Orientation of BrCCCN in 8 kV/cm and 1 GW/cm²

Treat BrCCCN as a rigid linear rotor with B = 0.9473 GHz. A static field of 8 kV/cm acts on its dipole of 4.42 D, and a nonresonant laser of 1 GW/cm², polarized along that field, acts on its polarizability anisotropy of 12 Å³ (B3LYP/def2-SVPD). The coupling is 0.5034 GHz per D·kV/cm and 0.3163 GHz per Å³·GW/cm². In units of B, rounded, with constants dropped and nuclear spin ignored,

H = J² − 18.8 cos θ − 4.01 cos²θ,

where θ is the angle between axis and field. The angular momentum J has projection M = 1 on the field. Bound the lowest energy E in this sector, and its ⟨cos θ⟩. All claims are about this model, not about experiment.

Bounds, including derived ones and the tabulated min U and max U, are rounded outwards (lower ones down, upper ones up). Slacks come from the printed numbers.

Put c = cos θ and write the state's θ dependence as (1 − c²)^(1/2)f(c). Then H takes f to −(1 − c²)f″ + 4cf′ + (2 − 18.8c − 4.01c²)f. Dropping the derivatives gives E ≥ −20.81, from c = 1. The field-free state f = 1 has ⟨c⟩ = 0 and ⟨c²⟩ = 0.2, so E ≤ 1.20.

For f = exp(∫W dc) the local energy is

U = 2 − 18.8c − 4.01c² + 4cW − (1 − c²)(W′ + W²),

and Barta's inequalities put E between its least and greatest values on [−1, 1]. The least is concave in W, so finding a good polynomial W is a convex problem.

W = 3 gives U = −7 − 6.8c + 4.99c², with minimum −9.317 at c = 0.68.

W = 3.281 − 0.364c gives U ≈ −8.40096 − 3.28743c + 4.80247c² − 2.38857c³ + 0.1325c⁴, with minima −9.1433 at c = 0.59 and −9.1420 at c = 1.

W = 3.4151 − 0.6689c + 0.1807c² gives U ≈ −8.994008 − 0.932279c + 2.626764c² − 3.24278c³ + 1.648992c⁴ − 0.24174c⁵ + 0.032652c⁶, with minima −9.11435 at c = 0.39 and −9.11437 at c = 0.83.

In the table, Ritz's upper bound uses a polynomial f of one degree more than W. Degree 25 gives E ≤ −9.10997493, which is 10.3 below the field-free state's energy. Slack is the distance from min U up to that bound, relative to 10.3. The moments are those of the dual optimum, an uncertified distribution on the lowest points of U.

degree of W | min U | slack | max U | Ritz | ⟨c⟩ | ⟨c²⟩ | time
0 | −9.32 | 2.0% | 5 | −5.8 | 0.718 | 0.516 | 30 ms
1 | −9.144 | 0.33% | 3 | −8.31 | 0.709 | 0.537 | 50 ms
2 | −9.1144 | 0.043% | −0.2 | −8.98 | 0.709 | 0.540 | 80 ms
3 | −9.1111 | 0.011% | −1.9 | −9.098 | 0.709 | 0.541 | 100 ms
5 | −9.110050 | 0.00073% | −4.6 | −9.109944 | 0.709 | 0.541 | 200 ms
7 | −9.1099834 | 8.2×10⁻⁵% | −6.4 | −9.10997491 | 0.709 | 0.541 | 300 ms

The state of degree 25 has ⟨c⟩ = 0.709 and ⟨c²⟩ = 0.541. Altogether −9.1099834 ≤ E ≤ −9.10997493, or about −8.630 GHz for BrCCCN. Barta's lower bound is closer than Ritz's upper one at degree 0, 1, 2 and 3. The constant W = 18.8/4 would make U flat, and the bound exact, if the cos²θ coupling were W² ≈ 22.1 in place of 4.01.

E is concave in the coupling x = 18.8 of cos θ, with slope −⟨cos θ⟩. Lower bounds on either side (each from its own W), with the Ritz bound at x (rounded up), therefore enclose the slope. W of degree 0 gives E ≥ −2.6 at x = 8.8 and E ≥ −16.8 at 28.8, so (−2.6 + 9.1)/10 ≤ ⟨cos θ⟩ ≤ (−9.1 + 16.8)/10, or 0.65 ≤ ⟨cos θ⟩ ≤ 0.77. W of degree 1 gives E ≥ −7.05 at x = 15.8 and E ≥ −11.3 at 21.8, so (−7.05 + 9.1)/3 ≤ ⟨cos θ⟩ ≤ (−9.1 + 11.3)/3, or 0.683 ≤ ⟨cos θ⟩ ≤ 0.734. W of degree 7 gives E ≥ −9.088727 at x = 18.77 and E ≥ −9.131246 at 18.83, so (−9.088727 + 9.109974)/0.03 ≤ ⟨cos θ⟩ ≤ (−9.109974 + 9.131246)/0.03, or 0.70823 ≤ ⟨cos θ⟩ ≤ 0.70907. The mean dipole of BrCCCN along the field is between 3.1303 and 3.1341 D.

Gaps and ratios use the printed bounds unless stated. Intermediate decimals and uncertified values are each rounded from full precision. The final lower bound is the table's at degree 7.